A Delsarte–Yudin test of a set of 6 × 6 product states as a ground state of 1/r² on ℂP³

N = 36 pure states of a system with 4 levels act as classical particles. Unit vectors x and y have the distance r = √(1 − |⟨x,y⟩|²). The energy E sums 1/r² over all 630 pairs, and E₀ is its minimum. The candidate is the products of one each of a qubit's 6 Pauli eigenstates and a qubit's 6 Pauli eigenstates.

Bounds are rounded outwards (lower ones down, upper ones up). Unlike other decimals, differences from a bound (also as percentages) use its printed value.

Squared overlaps multiply. Within the factors they are 1 (×1), 1/2 (×4), 0 (×1); 1 (×1), 1/2 (×4), 0 (×1).

With t = |⟨x,y⟩|², a pair has f(t) = 1/(1 − t). The zonal polynomials of ℂP³ are P₁ = (4t − 1)/3, P₂ = (15t² − 10t + 1)/6, P₃ = (56t³ − 63t² + 18t − 1)/10, P₄ = (210t⁴ − 336t³ + 168t² − 28t + 1)/15, … Decimals are calculated from unrounded values, and then rounded.
t | partners n | f | P₁ | P₂ | P₃ | P₄
0 | 11 | 1 | −1/3 | 1/6 | −1/10 | 1/15
1/4 | 16 | 4/3 | 0 | −3/32 | 7/160 | 3/640
1/2 | 8 | 2 | 1/3 | −1/24 | −3/40 | 1/120
So E/N = ½ Σ n f = 145/6. The candidate's structure factors S_k = 1 + Σ n P_k are S₁ = 0, S₂ = 1, S₃ = 0, S₄ = 15/8, so it's a 1-design. Any configuration's S_k are sums of squares, and for h = Σ c_k P_k,
2E/N = 36c₀ − h(1) + Σ n (f − h) + Σ_(k≥1) c_k S_k.
A bound needs h ≤ f and c₁, c₂, … ≥ 0.

Interpolating f at its own 0, 1/4, 1/4, 1/2, 1/2 gives Newton coefficients 1, 4/3, 16/9, 32/9, 64/9, and h = 463/315 + (136/63) P₁ + (32/15) P₂ + (88/63) P₃ + (32/63) P₄. It proves E₀/N ≥ 22.623, and misses the candidate by (c₂S₂ + c₄S₄)/2 ≈ 1.54.

In an ideal 2-design, the 35 partners would have Σt = 8, Σt² = 13/5. Radau quadrature puts them at 0 and the root of 40t − 13, with weights 10.38, 24.62. The divided differences of f at 0, 13/40, 13/40 are
order 0: 1, 40/27, 40/27
order 1: 40/27, 1600/729
order 2: 1600/729
Newton's products expand as
t = 1/4 + (3/4) P₁
t(t − 13/40) = 3/160 + (41/160) P₁ + (2/5) P₂
So h = 343/243 + (1220/729) P₁ + (640/729) P₂. The slack f − h = (1600/729)t(t − 13/40)²/(1 − t) is nonnegative on [0, 1). Hence E₀/N ≥ (36c₀ − h(1))/2 = (36 × 343/243 − 107/27)/2, and
23.425 ≤ E₀/N ≤ 24.167.

These bounds differ by 0.742, which is 36% of the 2.08 saved over random positions. Of the slack, 4.4% comes from t = 1/4, 36.3% from t = 1/2 and 59.3% from S₂. The candidate is not a ground state: numerical descent reaches a verified E/N ≤ 23.465, which is below the candidate's E/N by 0.702, or 95% of the gap. So 23.425 ≤ E₀/N ≤ 23.465.

Lower degrees give 22.6 (degree 1, contacts at 0.229).